Ground-state bootstrap of a Kerr oscillator with one- and four-photon driving

A bosonic mode a has, with no cut-off on the number of quanta,
  H = 0.25a†³a³ − a†²a² − 3a†a − 2(a† + a) − 0.1(a†⁴ + a⁴).
Bound its lowest eigenvalue E₀ on both sides.

Bounds, including derived ones, are rounded outwards (lower ones down, upper ones up). Widths and growth factors come from the printed numbers, and keep two significant digits.

Means are taken in a ground state, averaged over complex conjugation, so they are real. The equation of motion is
  [a, H] = 0.75a†²a³ − 0.4a†³ − 2a†a² − 3a − 2
For y(m, n) = ⟨a†ᵐaⁿ⟩, stationarity is the recursion
  0.75(m − n) y(m + 2, n + 2) + 0.4n y(m + 3, n − 1) + 0.25(m − n)(3m + 3n − 11) y(m + 1, n + 1) − 0.4m y(m − 1, n + 3) + 0.6n(n − 1) y(m + 2, n − 2) + 0.25(m − n)(m² + mn + n² − 7m − 7n − 6) y(m, n) − 0.6m(m − 1) y(m − 2, n + 2) + 2n y(m, n − 1) − 2m y(m − 1, n) + 0.4n(n − 2)(n − 1) y(m + 1, n − 3) − 0.4m(m − 2)(m − 1) y(m − 3, n + 1) + 0.1n(n − 3)(n − 2)(n − 1) y(m, n − 4) − 0.1m(m − 3)(m − 2)(m − 1) y(m − 4, n) = 0
Some of its first cases, as ⟨[O, H]⟩ = 0, are
  O = a: 0.75⟨a†²a³⟩ − 0.4⟨a³⟩ − 2⟨a†a²⟩ − 3⟨a⟩ − 2 = 0
  O = a²: 1.5⟨a†²a⁴⟩ − 3.3⟨a†a³⟩ − 9.2⟨a²⟩ − 4⟨a⟩ = 0
  O = a†a²: 0.75⟨a†³a⁴⟩ + 0.4⟨a⁵⟩ − 0.8⟨a†a⁴⟩ − 0.5⟨a†²a³⟩ − 1.2⟨a³⟩ − 5⟨a†a²⟩ + 2⟨a²⟩ − 4⟨a†a⟩ = 0
  O = a³: 2.25⟨a†²a⁵⟩ − 1.5⟨a†a⁴⟩ − 1.2⟨a†²a³⟩ − 13.5⟨a³⟩ − 3.6⟨a†a²⟩ − 6⟨a²⟩ − 2.4⟨a⟩ = 0
No operator lowers the ground energy, so ⟨O†[H, O]⟩ ≥ 0:
  O = a: −0.75⟨a†³a³⟩ + 0.4⟨a⁴⟩ + 2⟨a†²a²⟩ + 3⟨a†a⟩ + 2⟨a⟩ ≥ 0
  O = a†: 0.75⟨a†³a³⟩ − 0.4⟨a⁴⟩ + 0.25⟨a†²a²⟩ − 7⟨a†a⟩ − 2⟨a⟩ − 3 ≥ 0
  O = a†a: 1.6⟨a⁴⟩ + 2⟨a⟩ ≥ 0
  O = a²: −1.5⟨a†⁴a⁴⟩ + 0.8⟨a†a⁵⟩ + 2.5⟨a†³a³⟩ + 1.2⟨a⁴⟩ + 8⟨a†²a²⟩ + 4⟨a†a²⟩ ≥ 0
  O = a†²: 1.5⟨a†⁴a⁴⟩ − 0.8⟨a†a⁵⟩ + 9.5⟨a†³a³⟩ − 2.8⟨a⁴⟩ − 5⟨a†²a²⟩ − 4⟨a†a²⟩ − 47⟨a†a⟩ − 8⟨a⟩ − 16 ≥ 0

For a short certificate, H equals −30 + v†Gv, where the positive pivots of G's Gaussian elimination show that it is a sum of squares:
  v = (a³, a†a², a², a†a, a, a†, 1), G = [0.0343, 0, −0.03734, 0, 0.0341, −0.1, 0.0019; 0, 0.2157, 0.10374, −0.0664, −1.154, −0.1385, 0.4981; −0.03734, 0.10374, 0.1122, 0.1044, −0.5904, −0.0019, −0.4935; 0, −0.0664, 0.1044, 0.9801, 0.4089, −0.2502, −5.347; 0.0341, −1.154, −0.5904, 0.4089, 6.2347, 0.632, −2.987; −0.1, −0.1385, −0.0019, −0.2502, 0.632, 0.4792, 1.2372; 0.0019, 0.4981, −0.4935, −5.347, −2.987, 1.2372, 29.5208], pivots ≈ 0.034, 0.22, 0.022, 0.10, 0.0087, 0.0065, 0.18
So E₀ ≥ −30.

By themselves, squares O†O with O above degree 3 add nothing, since their leading terms can't cancel. They count in the rows that impose both ⟨O†O⟩ ≥ 0 and ⟨O†[H, O]⟩ ≥ 0. The table has the least and greatest ⟨H⟩ that the constraints allow, for all O up to a degree, from exactly checked semidefinite duals. The width between them is relative to 4.12, the best upper bound's gain over the best coherent state, whose energy is about −23.526.

constraints | free moments | lower | upper | width | seconds
squares only | 15 | −27.80 | none | — | 0.02
both, degree 3 | 19 | −27.77 | −5.35 | 5.4 | 0.08
both, degree 4 | 24 | −27.6579 | −9.58 | 4.4 | 0.1
both, degree 5 | 29 | −27.65092 | −27.51 | 0.034 | 0.2
both, degree 6 | 34 | −27.65087 | −27.6488 | 5.0×10⁻⁴ | 0.6
both, degree 7 | 39 | −27.65076280 | −27.65076279 | 2.4×10⁻⁹ | 1

A trial state with 70 oscillator states gives E₀ ≤ −27.65076279. With constraints left out at degree 6, each bound's distance from the opposite end of the best interval, [−27.65076280, −27.65076279], grows by the factor in brackets:

restriction | lower | upper
O above degree 3 only annihilates | −27.673 (×210) | −8.48 (×9800)
O above degree 3 has at most one creation operator | −27.6534 (×25) | −16.20 (×5800)
⟨O†[H, O]⟩ ≥ 0 only to degree 5, stationarity kept | −27.65090 (×1.3) | −27.6418 (×4.6)
⟨O†O⟩ only to degree 5 | −27.65091 (×1.4) | −27.6446 (×3.1)

With ⟨H⟩ at most the trial state's energy, the constraints bound other means, beside uncertified values.

mean of | certified at degree 6 | an optimum with squares only
a†a | [5.17512, 5.17546] | 5.21
a†²a² | [22.8265, 22.8297] | 23.10
a† + a | [4.19716, 4.19762] | 4.07
a†² + a² | [7.28400, 7.28498] | 7.05

The best coherent state, rounded to a = 2.1, gives E₀ ≤ −23.526. On the Fock states |3⟩, |4⟩, |5⟩, |6⟩, |7⟩,
  H = [−13.5, −4, 0, 0, −0.2√210; −4, −18, −2√5, 0, 0; 0, −2√5, −20, −2√6, 0; 0, 0, −2√6, −18, −2√7; −0.2√210, 0, 0, −2√7, −10.5],
and the vector (0.26, 0.64, 1, 0.75, 0.3) gives E₀ ≤ −26.5. The ratio ⟨a†²a²⟩/⟨a†a⟩² is in [0.8521, 0.8525], so the number distribution is narrower than Poisson's.